Width of the third band of the optical superlattice 15 cos 6x + 15 cos 8x

An atom on the infinite line has H = −d²/dx² + V with V = 15 cos 6x + 15 cos 8x, of period π, in recoil units. Bound the width of band 3, counting the lowest as 1.

Bounds are rounded outwards (lower ones down, upper ones up). Percentages, and bounds on the width for this V, come from the printed numbers.

V is even, so by Floquet theory gap n lies between the levels aₙ and bₙ that grow out of cos nx and sin nx. Band 3 runs from max(a₂, b₂) to min(a₃, b₃), and bounding all four as below shows that these are a₂ and b₃. Subdividing the period proves V ≥ v = −27.1, against −30 from the amplitudes alone.

a₂ is the second level among 1, cos 2x, cos 4x, …, where
V × 1 = 15 cos 6x + 15 cos 8x
V cos 2x = 7.5 cos 4x + 7.5 cos 6x + 7.5 cos 8x + 7.5 cos 10x
V cos 4x = 7.5 cos 2x + 7.5 cos 4x + 7.5 cos 10x + 7.5 cos 12x
V cos 6x = 7.5 + 7.5 cos 2x + 7.5 cos 12x + 7.5 cos 14x
V cos 8x = 7.5 + 7.5 cos 2x + 7.5 cos 14x + 7.5 cos 16x
Twice the mean of f(H − E)g, for f and g up to cos 8x, is the matrix

  [−2E, 0, 0, 15, 15]
  [0, 4 − E, 7.5, 7.5, 7.5]
  [0, 7.5, 23.5 − E, 0, 0]
  [15, 7.5, 0, 36 − E, 0]
  [15, 7.5, 0, 0, 64 − E]

At E = 1.06 its pivots in Gaussian elimination (exact in sign) are −2.12, 2.94, 3.31, 11.3 and −10.5. As two are negative, min–max gives a₂ < 1.06. On the omitted waves H − E ≥ q² + v − E, where q ≥ 10 is the wave number. So the Schur complement is at least the matrix minus Σ uuᵀ/(q² + v − E), with u each wave's column of couplings. For the lower bound take E = 0.77:

omitted | u | denominator
cos 10x | (0, 7.5, 7.5, 0, 0) | 100 − 27.1 − 0.77 = 72.13
cos 12x | (0, 0, 7.5, 7.5, 0) | 144 − 27.1 − 0.77 = 116.13
cos 14x | (0, 0, 0, 7.5, 7.5) | 196 − 27.1 − 0.77 = 168.13
cos 16x | (0, 0, 0, 0, 7.5) | 256 − 27.1 − 0.77 = 228.13

The entries that change are
(2, 2): 3.23 − 56.25/72.13 ≈ 2.45016
(2, 3): 7.5 − 56.25/72.13 ≈ 6.72016
(3, 3): 22.73 − 56.25/72.13 − 56.25/116.13 ≈ 21.46579
(3, 4): 0 − 56.25/116.13 ≈ −0.48437
(4, 4): 35.23 − 56.25/116.13 − 56.25/168.13 ≈ 34.41107
(4, 5): 0 − 56.25/168.13 ≈ −0.33456
(5, 5): 63.23 − 56.25/168.13 − 56.25/228.13 ≈ 62.64887

The pivots become −1.54, 2.45, 3.03, 11.4 and 11.6. As only one is negative, a₂ ≥ 0.77.

b₃ is the second level among sin x, sin 3x, sin 5x, …, where
V sin x = −7.5 sin 5x + 7.5 sin 9x
V sin 3x = −7.5 sin 3x − 7.5 sin 5x + 7.5 sin 9x + 7.5 sin 11x
V sin 5x = −7.5 sin x − 7.5 sin 3x + 7.5 sin 11x + 7.5 sin 13x
V sin 7x = 7.5 sin 13x + 7.5 sin 15x
V sin 9x = 7.5 sin x + 7.5 sin 3x + 7.5 sin 15x + 7.5 sin 17x
Up to sin 9x the matrix is

  [1 − E, 0, −7.5, 0, 7.5]
  [0, 1.5 − E, −7.5, 0, 7.5]
  [−7.5, −7.5, 25 − E, 0, 0]
  [0, 0, 0, 49 − E, 0]
  [7.5, 7.5, 0, 0, 81 − E]

At E = 1.27 its pivots are −0.270, 0.230, −12.5, 47.7 and 149. As two are negative, b₃ < 1.27. For the lower bound take E = 0.94:

omitted | u | denominator
sin 11x | (0, 7.5, 7.5, 0, 0) | 121 − 27.1 − 0.94 = 92.96
sin 13x | (0, 0, 7.5, 7.5, 0) | 169 − 27.1 − 0.94 = 140.96
sin 15x | (0, 0, 0, 7.5, 7.5) | 225 − 27.1 − 0.94 = 196.96
sin 17x | (0, 0, 0, 0, 7.5) | 289 − 27.1 − 0.94 = 260.96

The entries that change are
(2, 2): 0.56 − 56.25/92.96 ≈ −0.0451
(2, 3): −7.5 − 56.25/92.96 ≈ −8.1051
(3, 3): 24.06 − 56.25/92.96 − 56.25/140.96 ≈ 23.0559
(3, 4): 0 − 56.25/140.96 ≈ −0.3990
(4, 4): 48.06 − 56.25/140.96 − 56.25/196.96 ≈ 47.3754
(4, 5): 0 − 56.25/196.96 ≈ −0.2856
(5, 5): 80.06 − 56.25/196.96 − 56.25/260.96 ≈ 79.5589

The pivots become 0.0600, −0.0451, 542, 47.4 and 78.7. As only one is negative, b₃ ≥ 0.94.

So −0.12 ≤ b₃ − a₂ ≤ 0.5, which gives no useful lower bound on the width. With other numbers of waves in each sector:

waves | a₂ | b₃ | uncertainty/width | time
2 | [−12, 5] | [−2.2, 1.6] | 1.2×10⁴% | 2 ms
3 | [0.75, 1.45] | [0.94, 1.27] | 614% | 2 ms
4 | [0.76, 1.09] | [0.94, 1.27] | 393% | 3 ms
5 | [0.77, 1.06] | [0.94, 1.27] | 370% | 2 ms
6 | [0.837, 0.880] | [1.01319, 1.01389] | 26% | 2 ms
7 | [0.8453, 0.8469] | [1.01319, 1.01388] | 1.4% | 2 ms
8 | [0.84540, 0.84636] | [1.01319, 1.01388] | 0.98% | 2 ms
9 | [0.84548, 0.84568] | [1.01322, 1.01356] | 0.32% | 2 ms
10 | [0.845499, 0.845544] | [1.01325286, 1.01325342] | 0.027% | 2 ms
11 | [0.8455023, 0.8455042] | [1.01325286, 1.01325341] | 0.0015% | 2 ms
12 | [0.84550238, 0.84550294] | [1.01325286, 1.01325331] | 0.00060% | 3 ms

The width therefore lies in [0.16774992, 0.16775093], about 3.4% of the free value 9 − 4.

A band's Wannier function is centred on x = 0 if its two edges have the same parity, and on π/2 otherwise (Kohn, Zak). Certified with up to 24 waves, and rounded outwards:

band | bottom | top | centre
1 | a₀ ≥ −6.069 | a₁ ≤ −5.998 | 0
2 | b₁ ≥ −4.464 | b₂ ≤ −4.318 | 0
3 | a₂ ≥ 0.845 | b₃ ≤ 1.014 | π/2
4 | a₃ ≥ 12.268 | b₄ ≤ 12.724 | π/2
5 | a₄ ≥ 24.186 | b₅ ≤ 28.141 | π/2

Changing one amplitude:

amplitude of cos 8x | width of band 3
−15 | [0.469, 0.470]
0 | [1.21, 1.22]
7.5 | [0.429, 0.430]
15 | [0.167, 0.168]
30 | [0.0398, 0.0399]
45 | [0.00980, 0.00981]